Foreseeing from small pieces where a 2-RDM bound needs help: 8 electrons in 7 orbitals of isopropylamine with its C2–H8 bond stretched to 1.30 Å

Isopropylamine (C₃H₉N, SMILES CC(C)N, with its heavy atoms numbered from the left), with its C2–H8 bond stretched from 1.10 to 1.30 Å. Bond lengths in Å: C2–C3 1.53; C2–N 1.46. We keep 8 electrons in 7 localized RHF/6-31G* orbitals, and freeze the other 26. Filled in the mean field: 1 = σ(C2–N), 2 = σ(C2–C3), 3 = sp(N), 4 = σ(C2–H8). Empty: 5 = σ*(C2–H8), 6 = σ*(C2–C3), 7 = σ*(C2–N).

H = Σ h_pq E_pq + ½ Σ (pq|rs)(E_pq E_rs − δ_qr E_ps), where E_pq = a_p†a_q + b_p†b_q, and a and b annihilate up and down electrons. Our bounds are for this finite model, defined by these rounded integrals, with h_pq = h_qp, (pq|rs) = (qp|rs) = (rs|pq) and all others zero. Repulsion integrals under 15 were replaced by their mean field. All energies are in millihartree.
h11 = −4103, h22 = −3456, h33 = −3200, h44 = −3219, h55 = −2659, h66 = −2560, h77 = −3110, h12 = −114, h13 = −96, h14 = −108, h15 = −53, h16 = −51, h17 = −45, h23 = 95, h24 = −117, h25 = −57, h26 = −426, h27 = −109, h34 = −28, h35 = 25, h36 = 9, h37 = 136, h45 = −459, h46 = −58, h47 = −104, h56 = 68, h57 = −13, h67 = 4
(11|11) = 759, (11|22) = 389, (11|33) = 523, (11|44) = 375, (11|55) = 402, (11|66) = 403, (11|77) = 673, (22|22) = 707, (22|33) = 251, (22|44) = 380, (22|55) = 406, (22|66) = 630, (22|77) = 424, (33|33) = 708, (33|44) = 261, (33|55) = 268, (33|66) = 262, (33|77) = 495, (44|44) = 623, (44|55) = 589, (44|66) = 386, (44|77) = 402, (55|55) = 603, (55|66) = 416, (55|77) = 436, (66|66) = 616, (66|77) = 440, (77|77) = 662
(13|13) = 37, (15|15) = 16, (17|17) = 166, (25|25) = 19, (26|26) = 151, (27|27) = 20, (37|37) = 29, (45|45) = 160, (46|46) = 17, (47|47) = 19, (56|56) = 23, (57|57) = 25, (67|67) = 26
(11|12) = 16, (11|17) = −45, (11|23) = −20, (11|26) = 91, (11|27) = 33, (11|37) = −31, (11|45) = 98, (11|47) = 30, (11|56) = −27, (11|57) = 16, (11|67) = 15, (22|13) = −19, (22|16) = 26, (22|17) = 89, (22|36) = −27, (22|37) = −21, (22|45) = 102, (22|46) = 29, (22|57) = −26, (33|13) = 38, (33|17) = −133, (33|26) = 38, (33|27) = 21, (33|35) = −25, (33|36) = 46, (33|45) = 37, (33|47) = 22, (33|56) = −15, (33|57) = 16, (44|14) = 17, (44|15) = 26, (44|17) = 77, (44|24) = 23, (44|25) = 29, (44|26) = 83, (44|37) = −16, (44|67) = −24, (55|15) = 20, (55|17) = 90, (55|24) = 17, (55|25) = 21, (55|26) = 100, (55|37) = −19, (55|67) = −20, (66|16) = 18, (66|17) = 93, (66|36) = −26, (66|37) = −21, (66|45) = 109, (66|46) = 21, (66|57) = −19, (77|26) = 108, (77|27) = 22, (77|37) = −25, (77|45) = 115, (77|47) = 20, (77|56) = −22
(13|37) = −25, (15|57) = 17, (16|67) = 16, (17|26) = 39, (17|36) = −23, (17|45) = 41, (24|25) = 15, (25|56) = 18, (26|45) = 45, (27|67) = 20, (46|56) = 17, (47|57) = 19

We want to raise a lower bound on the energy E of the lowest singlet. In a large molecule, trying every condition would be too slow. Can small pieces of it, as in the method of increments, tell us which to add? The variational 2-RDM (two-electron reduced density matrix) lower bound, or bootstrap, is a semidefinite program. Its unknowns are the one- and two-body moments (expectation values), and it minimizes ⟨H⟩ under conditions that the true state meets. The moments that it finds, the minimizer, need not be those of any state. They can be taken real, and averaged over spin rotations. We start with the sum rules ⟨N⟩ = 8, ⟨E_pq N⟩ = 8⟨E_pq⟩ and ⟨S²⟩ = 0, and with ⟨O†O⟩ ≥ 0 for every O that removes two electrons (the P condition), adds two (Q) or moves one (G). At each step we try several further conditions, and keep the cheapest that gains at least half as much as the best.

For orbital 1, say, α1 = a1†a1, β1 = b1†b1, α1′ = 1 − α1, n1 = E11, m1 = 2 − n1, and z1 and d1 project on zero and double occupation. A configuration lists the number of electrons in each orbital. The upper bound comes from a truncated configuration-interaction (CI) trial state, here multireference CISD (up to two electrons moved from 2222000, 2220200 or 0222002), at −16572.681. Its main configurations, with their weights rounded down, are 2222000 96.7%, 2220200 1.4%, 0222002 0.65%, 2022020 0.63%, 2121110 0.13%, 1221101 0.09%. We build several such states with the help of full CI, which is affordable here, and pick one with a small error. Full CI also guides the search, by showing how much is left to gain. Numbers are computed in floating point unless they are called proved. Proved bounds are rounded outwards. Unproved energies and gains can be off by 1 in their last digit, as we round them so that they add up. Working uses the printed numbers, an expectation value given without working uses the unrounded moments, and a 0 may be a small number rounded.

We group each empty orbital with the filled one with which it has the largest exchange integral (pq|pq), which gives {1,7}, {2,6}, {3} and {4,5}. A piece is a few of these groups, with the other orbitals frozen at their mean-field occupations. P, Q and G are exact for two electrons or two holes, so the error starts with pairs of groups. We compare them with the lowest singlet of each such piece that has two to four empty orbitals.
piece | filled orbitals | largest integral that excites both | gap
{1,2,6,7} | σ(C2–N) and σ(C2–C3) | (17|26) = 39 | 0.314
{1,4,5,7} | σ(C2–N) and σ(C2–H8) | (17|45) = 41 | 0.609
{2,4,5,6} | σ(C2–C3) and σ(C2–H8) | (26|45) = 45 | 0.679
If these errors simply added, the whole bound's would be 1.602.

Step 1. P, Q and G give −16575.242, which leaves a gap of 2.561. We show a few of the moments, rounded, in units of 10⁻⁴. We mostly pick ones that differ a lot from the trial state's, or that a test below depends on.
moment | meaning | trial state | minimizer
z4 | σ(C2–H8) empty | 146 | 157
m1m2 | holes in σ(C2–N) times holes in σ(C2–C3) | 11 | 84
m2n7 | holes in σ(C2–C3) times electrons in σ*(C2–N) | 14 | 98
n6n7 | electrons in σ*(C2–C3) times electrons in σ*(C2–N) | 15 | 96
E64² | a pair from σ(C2–H8) to σ*(C2–C3) | −139 | −491
E51E74 | electrons from σ(C2–N) to σ*(C2–H8) and from σ(C2–H8) to σ*(C2–N) | 317 | 430
E74E57 | electrons from σ(C2–H8) to σ*(C2–N) and from σ*(C2–N) to σ*(C2–H8) | 2 | −23
Against the trial state, the minimizer changes the terms of H that move no electrons by +4.10. Among the others, it saves most on moving two electrons from σ(C2–N) and σ(C2–H8) to σ*(C2–H8) and σ*(C2–N) (−0.66), then a pair from σ(C2–H8) to σ*(C2–C3) (−0.60), then a pair from σ(C2–H8) to σ*(C2–N) (−0.58).
With K = n5 + n6 + n7 electrons excited, ⟨K(K − 1)⟩/⟨K⟩ would be 1 for double excitations alone. It is 1.04 in the trial state and 1.64 in the minimizer, whose excitations come in larger bunches.

To find the numbered tests, we scan thousands of simple inequalities at the minimizer, and pick a few that it breaks, favouring short ones with a large estimated gain.

Erdahl's T2 condition is ⟨O†O + OO†⟩ ≥ 0 for any sum O of products of a creator followed by two annihilators. The three-body terms cancel.
(1) This tests the amplitude for moving an electron from σ(C2–H8) to σ*(C2–H8) with the T2 operators u = b4†a4a5, v = b5†a4a5 and w = b7†a4a7, writing (u,v) for ⟨u†v + vu†⟩.
(u,u) = ⟨α4β4′α5 + α4′β4α5′⟩ = ⟨α4′ − α4′β4′ − α4′α5 + β4′α5⟩ = 167 − 157 − 166 + 157 = 1
(v,v) = ⟨α4α5β5′ + α4′α5′β5⟩ = ⟨α5 − α4′α5 + α4′β5 − α5β5⟩ = 170 − 166 + 157 − 159 = 2
(w,w) = ⟨α4α7β7′ + α4′α7′β7⟩ = ⟨α7 − α4′α7 + α4′β7 − α7β7⟩ = 94 − 19 + 16 − 84 = 7
(u,v) = ⟨b5†b4α4′ − b5†b4α5⟩ = 1 − 2 = −1
(u,w) = ⟨−a5†b7†b4a7⟩ = 9
(v,w) = ⟨−a5†b7†b5a7⟩ = 3
For O = 2u + v − w, (O,O) = 4(1) + 2 + 7 + 4(−1) − 4(9) − 2(3) = −33, which is impossible. The trial state gives 16.5.

T1 is like T2, but for products of three annihilators. Braces limit O to some orbitals. Doublet or quartet limits O to that spin. We can ask that a few orbitals have a positive reduced density matrix, with only the electron numbers and spins that the other orbitals can complete. Its higher moments are new unknowns, shared with any other condition on those orbitals.
A condition's cost is its number of Lagrange multipliers: one for an equation or inequality, and r(r + 1)/2 for each spin block with r rows, which makes 3724 for P, Q and G. Its gain is the rise in the bound when we add it and solve again. Its gain in its piece is defined in the same way, for the piece made of its own orbitals, with the conditions kept so far that lie there.
condition | cost | gain in its piece | gain
T1 on {1,2,6,7} | 220 | 0.295 | 0.242
T1 on {1,4,5,7} | 220 | 0.573 | 0.324
T1 on {2,4,5,6} | 220 | 0.624 | 0.472
quartet T2 on {1,4,5,7} | 300 | 0.573 | 0.400
quartet T2 on {2,4,5,6} | 300 | 0.624 | 0.461
density matrix of {1,2,6,7} | 902 | 0.314 | 0.511
We keep T1 on {2,4,5,6}, and the gap falls to 2.089.

Step 2. The unit is now 10⁻⁵.
moment | meaning | trial state | minimizer
m1m4 | holes in σ(C2–N) times holes in σ(C2–H8) | 170 | 689
m2n7 | holes in σ(C2–C3) times electrons in σ*(C2–N) | 136 | 1003
n6n7 | electrons in σ*(C2–C3) times electrons in σ*(C2–N) | 150 | 945
E41² | a pair from σ(C2–N) to σ(C2–H8) | 278 | 953
E71E54 | electrons from σ(C2–N) to σ*(C2–N) and from σ(C2–H8) to σ*(C2–H8) | −6290 | −7116
⟨K(K − 1)⟩/⟨K⟩ is 1.52, against 1.04 in the trial state.

The negative eigenvalues of the whole T1 matrix, over spin orbitals, add up to −5271 in those units, with most weight on products of the orbitals 267 (9%), 145 (9%), 126 (5%) and 256 (5%). Those of T2 add up to −26525, led by 7†45 (4%), 4†17 (3%), 1†45 (3%) and 1†26 (3%).

(2) This tests the amplitude for moving a pair from σ(C2–N) to σ(C2–H8) with the T2 operators u = b4†a1a7, v = b7†a1a7 and w = b1†a4a7.
(u,u) = ⟨α1β4′α7 + α1′β4α7′⟩ = ⟨α1′ − α1′β4′ − α1′α7 + β4′α7⟩ = 897 − 177 − 880 + 173 = 13
(v,v) = ⟨α1α7β7′ + α1′α7′β7⟩ = ⟨α7 − α1′α7 + α1′β7 − α7β7⟩ = 942 − 880 + 772 − 836 = −2, which is already impossible
(w,w) = ⟨β1′α4α7 + β1α4′α7′⟩ = ⟨α4′ − β1′α4′ + β1′α7 − α4′α7⟩ = 1648 − 177 + 772 − 171 = 2072
(u,v) = ⟨b7†b4α1′ − b7†b4α7⟩ = 12 − (−7) = 19
(u,w) = ⟨−a4†b4†b1a1⟩ = −477
(v,w) = ⟨−a4†b7†b1a1⟩ = 21
For O = 9u − 3v + 2w, (O,O) = 81(13) + 9(−2) + 4(2072) − 54(19) + 36(−477) − 12(21) = −9127, which is impossible. The trial state gives 4841.

condition | cost | gain in its piece | gain
T1 on {1,4,5,7} | 220 | 0.573 | 0.306
quartet T2 on {1,2,6,7} | 300 | 0.295 | 0.187
T1 on {2,3,4,5,6} | 875 | 0.020 | 0.071
density matrix of {1,2,6,7} | 902 | 0.314 | 0.335
density matrix of {1,4,5,7} | 902 | 0.609 | 0.521
density matrix of {2,4,5,6} | 902 | 0.055 | 0.236
quartet T2 on {2,3,4,5,6} | 1275 | 0.021 | 0.162
We keep T1 on {1,4,5,7}, and the gap falls to 1.783.

Step 3.
moment | meaning | trial state | minimizer
d7 | σ*(C2–N) doubly occupied | 734 | 810
m2n7 | holes in σ(C2–C3) times electrons in σ*(C2–N) | 136 | 1019
n6n7 | electrons in σ*(C2–C3) times electrons in σ*(C2–N) | 150 | 971
E61E76 | electrons from σ(C2–N) to σ*(C2–C3) and from σ*(C2–C3) to σ*(C2–N) | 21 | −122
E71E63 | electrons from σ(C2–N) to σ*(C2–N) and from sp(N) to σ*(C2–C3) | 4348 | 5569
⟨K(K − 1)⟩/⟨K⟩ is 1.43, against 1.04 in the trial state.

(3) This tests the amplitude for moving an electron from σ(C2–N) to σ*(C2–N) with the T2 operators u = b7†a1a7, v = b4†a4a7 and w = b6†a6a7.
(u,u) = ⟨α1α7β7′ + α1′α7′β7⟩ = ⟨α7 − α1′α7 + α1′β7 − α7β7⟩ = 923 − 859 + 741 − 810 = −5, which is already impossible
(v,v) = ⟨α4β4′α7 + α4′β4α7′⟩ = ⟨α4′ − α4′β4′ − α4′α7 + β4′α7⟩ = 1636 − 1498 − 83 + 94 = 149
(w,w) = ⟨α6β6′α7 + α6′β6α7′⟩ = ⟨β6 − α6β6 + α6α7 − β6α7⟩ = 850 − 727 + 258 − 228 = 153
(u,v) = ⟨−a4†b7†b4a1⟩ = −37
(u,w) = ⟨−a6†b7†b6a1⟩ = 50
(v,w) = ⟨−a4†b6†b4a6⟩ = 7
For O = 5u + v − w, (O,O) = 25(−5) + 149 + 153 + 10(−37) − 10(50) − 2(7) = −707, which is impossible. The trial state gives 330.

From here on, if no candidate gains much, we also try T2′ on one or two pieces of three groups, which we pick by an estimate on the whole molecule.
condition | cost | gain in its piece | gain
T1 on {1,2,6,7} | 220 | 0.295 | 0.159
quartet T2 on {2,4,5,6} | 300 | 0.000 | 0.020
T1 on {1,2,3,6,7} | 875 | 0.372 | 0.341
density matrix of {1,4,5,7} | 902 | 0.037 | 0.215
T1 on {1,2,4,5,6,7} | 2695 | 0.741 | 0.621
We keep T1 on {1,2,3,6,7}, and the gap falls to 1.442.

Step 4. The unit is now 10⁻⁴.
moment | meaning | trial state | minimizer
m1m2 | holes in σ(C2–N) times holes in σ(C2–C3) | 11 | 42
m2n7 | holes in σ(C2–C3) times electrons in σ*(C2–N) | 14 | 48
n6n7 | electrons in σ*(C2–C3) times electrons in σ*(C2–N) | 15 | 48
E71E54 | electrons from σ(C2–N) to σ*(C2–N) and from σ(C2–H8) to σ*(C2–H8) | −629 | −688
E71E63 | electrons from σ(C2–N) to σ*(C2–N) and from sp(N) to σ*(C2–C3) | 435 | 530
Against the trial state, the minimizer changes the terms of H that move no electrons by +2.93. Among the others, it saves most on moving two electrons from σ(C2–N) and σ(C2–H8) to σ*(C2–H8) and σ*(C2–N) (−0.48), then two electrons from σ(C2–N) and sp(N) to σ*(C2–C3) and σ*(C2–N) (−0.44), then two electrons from σ(C2–C3) and σ(C2–H8) to σ*(C2–H8) and σ*(C2–C3) (−0.37).
⟨K(K − 1)⟩/⟨K⟩ is 1.26, against 1.04 in the trial state.

The negative eigenvalues of T1 add up to −201, led by 245 (9%), 256 (9%), 267 (8%) and 167 (5%). Those of T2 add up to −1059, led by 1†26 (3%), 4†26 (3%), 4†17 (3%) and 1†45 (3%).

condition | cost | gain in its piece | gain
T1 on {1,2,6,7} | 220 | 0.295 | 0.000
quartet T2 on {2,4,5,6} | 300 | 0.000 | 0.018
T1 on {1,3,4,5,7} | 875 | 0.085 | 0.084
T1 on {1,2,4,5,6,7} | 2695 | 0.741 | 0.408
quartet T2 on {1,2,4,5,6,7} | 4095 | 0.604 | 0.366
The last addition has cut the gain of T1 on {1,2,6,7} from 0.159 to 0.000. We keep T1 on {1,2,4,5,6,7}, and the gap falls to 1.034.

Step 5.
moment | meaning | trial state | minimizer
m1m2 | holes in σ(C2–N) times holes in σ(C2–C3) | 11 | 38
m2n7 | holes in σ(C2–C3) times electrons in σ*(C2–N) | 14 | 43
n6n7 | electrons in σ*(C2–C3) times electrons in σ*(C2–N) | 15 | 47
E71E54 | electrons from σ(C2–N) to σ*(C2–N) and from σ(C2–H8) to σ*(C2–H8) | −629 | −683
E71E63 | electrons from σ(C2–N) to σ*(C2–N) and from sp(N) to σ*(C2–C3) | 435 | 530
⟨K(K − 1)⟩/⟨K⟩ is 1.22, against 1.04 in the trial state.

T2′ extends T2 by letting each of its two squares add its own single annihilators, on any of the same orbitals, to O.
condition | cost | gain in its piece | gain
T1 on {1,2,6,7} | 220 | 0.295 | 0.000
quartet T2 on {1,4,5,7} | 300 | 0.000 | 0.016
density matrix of {2,4,5,6} | 902 | 0.055 | 0.036
quartet T2 on {2,3,4,5,6} | 1275 | 0.021 | 0.048
quartet T2 on {1,2,4,5,6,7} | 4095 | 0.031 | 0.107
T2′ on {1,2,3,6,7} | 10455 | 0.068 | 0.243
T2′ on {1,3,4,5,7} | 10455 | 0.168 | 0.106
We keep T2′ on {1,2,3,6,7}, and the gap falls to 0.791.

Step 6.
moment | meaning | trial state | minimizer
m1m2 | holes in σ(C2–N) times holes in σ(C2–C3) | 11 | 23
m3n5 | holes in sp(N) times electrons in σ*(C2–H8) | 1 | 15
n6n7 | electrons in σ*(C2–C3) times electrons in σ*(C2–N) | 15 | 28
E62E54 | electrons from σ(C2–C3) to σ*(C2–C3) and from σ(C2–H8) to σ*(C2–H8) | −743 | −788
E71E54 | electrons from σ(C2–N) to σ*(C2–N) and from σ(C2–H8) to σ*(C2–H8) | −629 | −675

The negative eigenvalues of T1 add up to −50, led by 256 (9%), 177 (9%), 456 (8%) and 357 (7%). Those of T2 add up to −365, led by 4†45 (4%), 5†45 (3%), 1†35 (3%) and 4†17 (3%).

condition | cost | gain in its piece | gain
quartet T2 on {1,2,6,7} | 300 | 0.295 | 0.000
T1 on {1,3,4,5,7} | 875 | 0.085 | 0.022
T1 on {2,3,4,5,6} | 875 | 0.020 | 0.001
density matrix of {1,4,5,7} | 902 | 0.037 | 0.062
quartet T2 on {1,2,4,5,6,7} | 4095 | 0.031 | 0.070
T2′ on {1,3,4,5,7} | 10455 | 0.168 | 0.074
T2′ on {1,2,4,5,6,7} | 30201 | 0.292 | 0.331
We keep T2′ on {1,2,4,5,6,7}, and the gap falls to 0.460.

At three of the six steps, a condition with the largest gain in its piece also gained most in the whole. These six additions cost 44666. Leaving out each addition in turn would lose 0.000, 0.000, 0.000, 0.003, 0.045 and 0.331. So T1 on {1,2,3,6,7}, for one, could now be dropped. For comparison, P, Q and G would leave 0.714 with all of T1 at a cost of 6958, or 0.159 with all of T2′ at a cost of 74781.

For the conditions that we kept, the Lagrange multipliers write H as a constant plus terms with nonnegative expectation values (a sum-of-squares certificate, too long to print). Rounding them and the trial state, checking in exact arithmetic and rounding the result outwards proves −16573.142 ≤ E ≤ −16572.680.
Evaluating the certificate in the trial state shows where the remaining gap is, rounded so as to add up: 0.014 in P, 0.042 in Q, 0.170 in G, 0.008 in T1 on {1,2,4,5,6,7}, 0.053 in T2′ on {1,2,3,6,7} and 0.173 in T2′ on {1,2,4,5,6,7}. The other conditions have under 0.001 each. Full CI gives −16572.788, so 0.107 of the gap is the trial state's own error.